Hydrogen in a hard sphere with a trigonal field and a magnetic field

In atomic units and without spin, H = ½(p + A)² − 1/r + (x³ − 3xy²), with A = (−y, x, 0), in the continuum ball r < 2, with ψ = 0 at its wall. Enclose E, the lowest level with L_z ≡ 0 mod 3 and odd parity in z. Levels are counted within that sector.

Bounds are rounded outwards (lower ones and floors down, upper ones up). Gaps come from the printed numbers.

Split off U = (x³ − 3xy²) + 0.5(x² + y²), which is at least −8 in the ball. The rest, including L_z, separates, and local energies bound its first levels:
level | orbital (m) | at least | with U = −8
1 | 2p (0) | 1.576 | −6.424
2 | 5g (−3) | 4.646 | −3.354
3 | 4f (0) | 5.342 | −2.658
4 | 3p (0) | 6.269 | −1.731
5 | 7i (−3) | 10.139 | 2.139
6 | 6h (0) | 10.245 | 2.245
7 | 8k (−6) | 10.326 | 2.326
8 | 5g (3) | 10.646 | 2.646
9 | 5f (0) | 12.631 | 4.631
10 | 6g (−3) | 13.252 | 5.252
11 | 4p (0) | 13.510 | 5.510
12 | 7i (3) | 16.139 | 8.139

Try f = r(2 − r)Y(1, 0), where Y(ℓ, m) are normalized spherical harmonics with Condon–Shortley signs.
  (x³ − 3xy²)Y(1, 0) = r³[−(2√105/105)Y(4, 3) + (2√105/105)Y(4, −3)], and ⟨r³⟩ = 7/3.
  (x² + y²)Y(1, 0) = r²[(2/5)Y(1, 0) − (2√21/35)Y(3, 0)], and ⟨r²⟩ = 5/3.
With ⟨½p²⟩ = 21/8 and ⟨1/r⟩ = 7/8, E ≤ 2.625 − 0.875 + 1/3 ≤ 2.084, and the variance is 3.200. Temple's bound E ≥ ⟨H⟩ − variance/(ρ − ⟨H⟩) needs a floor ρ under level 2 but above ⟨H⟩, and −3.354 is too low.

To raise it, replace U by sU − 8(1 − s), so that every level rises with s. A floor ρ for one level then stays valid at larger s. There, each negative root of (H − ρ)v = μ(H − ρ)²v in a basis gives a floor ρ + 1/μ for one of the levels below (Lehmann). With 190 polynomials, and each s chosen beforehand from their Ritz values:
s | floor used | new floors, from level 1 | seconds, given the matrices
0.25 | 8.139 for level 12 | −4.360, −1.231, −0.509, 0.343, 4.095, 4.446, 4.670, 4.853, 6.701, 7.379, 7.640 | 0.01
0.3 | 7.379 for level 10 | −3.948, −0.821, −0.073, 0.760, 4.474, 4.878, 5.145, 5.300, 7.110 | 0.01
0.45 | 7.110 for level 9 | −2.716, 0.387, 1.239, 2.015, 5.605, 6.162, 6.536, 6.666 | 0.01
0.5 | 6.162 for level 6 | −2.306, 0.784, 1.676, 2.435, 5.979 | 0.01
0.9 | 5.979 for level 5 | 0.963, 3.889, 5.133, 5.833 | 0.01
0.95 | 5.833 for level 4 | 1.370, 4.270, 5.558 | 0.01
1 | 5.558 for level 3 | 1.777, 4.650 | 0.01
With ρ = 4.650 as the floor for level 2, the single function f gives about 2.0833 − 3.200/2.567, so E ≥ 0.8. Three orthogonal functions, each normalized, do better:
function | row of H | row of H² | coefficient
r(2 − r)Y(1, 0) | 2.083, 1.123, −0.546 | 7.541, 17.850, −9.383 | 30
r(2 − r)(r − 5/4)Y(1, 0) | 1.123, 7.366, −0.544 | 17.850, 91.163, −15.084 | −6
r⁴(2 − r)Y(4, 3) | −0.546, −0.544, 13.014 | −9.383, −15.084, 230.586 | 1
That mixture has ⟨H⟩ ≈ 1722.378/937 ≈ 1.838, ⟨H²⟩ ≈ 3491.382/937 ≈ 3.726 and variance 0.348, so 1.71 ≤ E ≤ 1.84.

Lehmann's lower bound is Temple's for the best mixture. Here it and Ritz's upper bound use polynomials in r, x, y and z that vanish at the wall, and Δ ≈ 2.87 is the distance to level 2.
degree | functions | Lehmann from 4.650 | Ritz | gap/Δ | seconds, given the matrices
2 | 1 | 0.8 | 2.1 | 0.45 | 0.004
3 | 2 | 1.69 | 1.86 | 0.059 | 0.004
4 | 4 | 1.70 | 1.85 | 0.052 | 0.004
5 | 8 | 1.760 | 1.798 | 0.013 | 0.004
6 | 13 | 1.7753 | 1.7799 | 0.0016 | 0.004
8 | 30 | 1.7771 | 1.7783 | 4.2e-4 | 0.005
10 | 57 | 1.777486 | 1.777537 | 1.8e-5 | 0.006
12 | 98 | 1.7774999 | 1.7775055 | 2.0e-6 | 0.009
15 | 190 | 1.77750423 | 1.77750453 | 1.0e-7 | 0.02
The first floor, −3.354, is below E itself.

The best function has ⟨x³ − 3xy²⟩ ≈ −0.143 (f has 0) and ⟨x² + y²⟩ ≈ 0.554 (f has 0.667), and its largest weights are 0.9829 on Y(1, 0), 0.0145 on Y(4, −3), 0.0019 on Y(4, 3), 4.8e-4 on Y(3, 0) and 2.2e-4 on Y(7, −6) (uncertified).

Scaling the applied fields:
factor | steps in s | level 2's floor before | after | lower | upper
0.1 | 1 | 4.542 | 5.341 | 1.57818 | 1.57819
0.3 | 3 | 2.942 | 5.333 | 1.59539 | 1.59540
0.7 | 6 | −0.258 | 5.119 | 1.67856 | 1.67858
1 | 7 | −3.354 | 4.650 | 1.77750 | 1.77751
At factor 1.3 no bound was found.